A four-state model of the spatial extent of krypton difluoride, bounded by hand

Krypton difluoride, KrF₂, is linear, in the order F–Kr–F along z. It has F–Kr = 1.91 Å. Take the Coulomb Hamiltonian Ĥ of 10 electrons (44 more are frozen) in 8 orbitals: 2πg⁴ 4πu⁴ 8σg² of Hartree–Fock (RHF) in cc-pVDZ, and the span of their 3 most occupied MP2 natural virtuals. A is the spatial extent, Σr² over the 10 active electrons, about the centre of nuclear charge (in a₀²).

Keep only the RHF determinant Φ and the normalized parts 8σg² → 6σu² of ĤΦ, 2πg → 3πg of AΦ and 4πu 8σg → 6σu 3πg of ĤΦ. In that order, rounding defines a finite model. With rows separated by semicolons, the energy above Φ's, in 0.01 Eh, is
H = [0, 18, 0, 22; 18, 76, 0, 21; 0, 0, 168, 24; 22, 21, 24, 211],
and A = 126.968 + 0.1B, with
B = [0, 0, 15, 0; 0, −111, 0, 0; 15, 0, −11, 0; 0, 0, 0, −25].
Enclose ⟨B⟩ in the lowest eigenvector ψ of H, whose eigenvalue is E₀. Bounds are rounded outwards.

The bounds on s² and 2sΔ, and the second proof's energy U, are rounded up before they are used. Widths and the percentage come from the printed numbers.

Without its first row and column, H has Gershgorin discs that start at 76 − 21 = 55, 168 − 24 = 144 and 211 − 21 − 24 = 166. By interlacing, its second eigenvalue is at least β = 55. The discs of B give −111 ≤ B ≤ 15. A trial vector with mean energy U and variance σ² is within an angle of ψ whose sine s obeys s² ≤ σ²/(σ² + (β − U)²). If B has mean b and variance Δ² in it, splitting ψ along and across it gives b − 2sΔ − s²(b + 111) ≤ ⟨B⟩ ≤ b + 2sΔ + s²(15 − b).

Φ itself has U = b = 0, σ² = 18² + 22² = 808 and Δ² = 15² = 225. So s² ≤ 808/(808 + 55²) ≈ 0.211, 2sΔ ≤ 13.8, and ⟨B⟩ lies in [−38, 17].

First-order perturbation theory gives (1, −18/76, 0/168, −22/211), and 20 times that rounds to v = (20, −5, 0, −2). Then v·v = 429, Hv = (−134, −62, −48, −87) and Bv = (0, 555, 300, 50), so U = −2196/429 ≈ −5.1189, σ² = 31673/429 − U² ≈ 47.627, b = −2875/429 ≈ −6.702 and Δ² = 400525/429 − b² ≈ 888.7. So s² ≤ 47.627/(47.627 + 60.119²) ≈ 0.0131, 2sΔ ≤ 6.83, and ⟨B⟩ lies in [−15, 1].

Correcting each entry but the first by its residual over H_ii − U gives (20, −5 + 87.6/81.1, 48/173.1, −2 + 97.2/216.1), and 5 times that rounds to v = (100, −20, 1, −8). Then v·v = 10465, Hv = (−536, 112, −24, 116) and Bv = (15, 2220, 1489, 200), so U = −56792/10465 ≈ −5.426851, σ² = 313872/10465 − U² ≈ 0.54183, b = −43011/10465 ≈ −4.110 and Δ² = 7185746/10465 − b² ≈ 669.8. So s² ≤ 0.54183/(0.54183 + 60.427²) ≈ 0.000149, 2sΔ ≤ 0.632, and ⟨B⟩ lies in [−4.8, −3.4].

A second proof needs no gap. If H + λB − L is positive, its mean in ψ gives λ⟨B⟩ ≥ L − E₀ ≥ L − U, with U = −5.4268 from the last v. Each L is just under the lowest eigenvalue of H + λB, found numerically, at the best of 12 round λ of each sign. For λ = 0.02 and L = −5.5135 that matrix is [5.5135, 18, 0.3, 22; 18, 79.2935, 0, 21; 0.3, 0, 173.2935, 24; 22, 21, 24, 216.0135]. Eliminating from the last row up, exactly but shown rounded, leaves [3.2729, 15.86124, −2.14429; 15.86124, 77.25196, −2.33319; −2.14429, −2.33319, 170.627], then [3.24595, 15.83192; 15.83192, 77.22006], and finally 3.24595 − 15.83192²/77.22006 ≈ 4×10⁻⁵. All pivots are positive, so ⟨B⟩ ≥ (−5.5135 + 5.4268)/0.02 = −4.335.

For λ = −0.02 and L = −5.3512 that matrix is [5.3512, 18, −0.3, 22; 18, 83.5712, 0, 21; −0.3, 0, 173.5712, 24; 22, 21, 24, 216.8512]. Eliminating from the last row up, exactly but shown rounded, leaves [3.11925, 15.86951, −2.73485; 15.86951, 81.53755, −2.32417; −2.73485, −2.32417, 170.915], then [3.07549, 15.83232; 15.83232, 81.50594], and finally 3.07549 − 15.83232²/81.50594 ≈ 0.0001. All pivots are positive, so ⟨B⟩ ≤ (−5.3512 + 5.4268)/(−0.02) = −3.78.

The second proof's interval is 2.5 times narrower than the first proof's best. Together they put ⟨B⟩ in [−4.335, −3.78], and this model's ⟨A⟩ in [126.5345, 126.59] a₀². Diagonalization (uncertified) gives E₀ = −5.4296, a second eigenvalue of 75.2 against β = 55, and ⟨B⟩ = −4.056, of whose size the width is 14%. With all ¹Ag states of these orbitals, ⟨A⟩ would be 126.55; the bounds cover neither the truncation nor the rounding.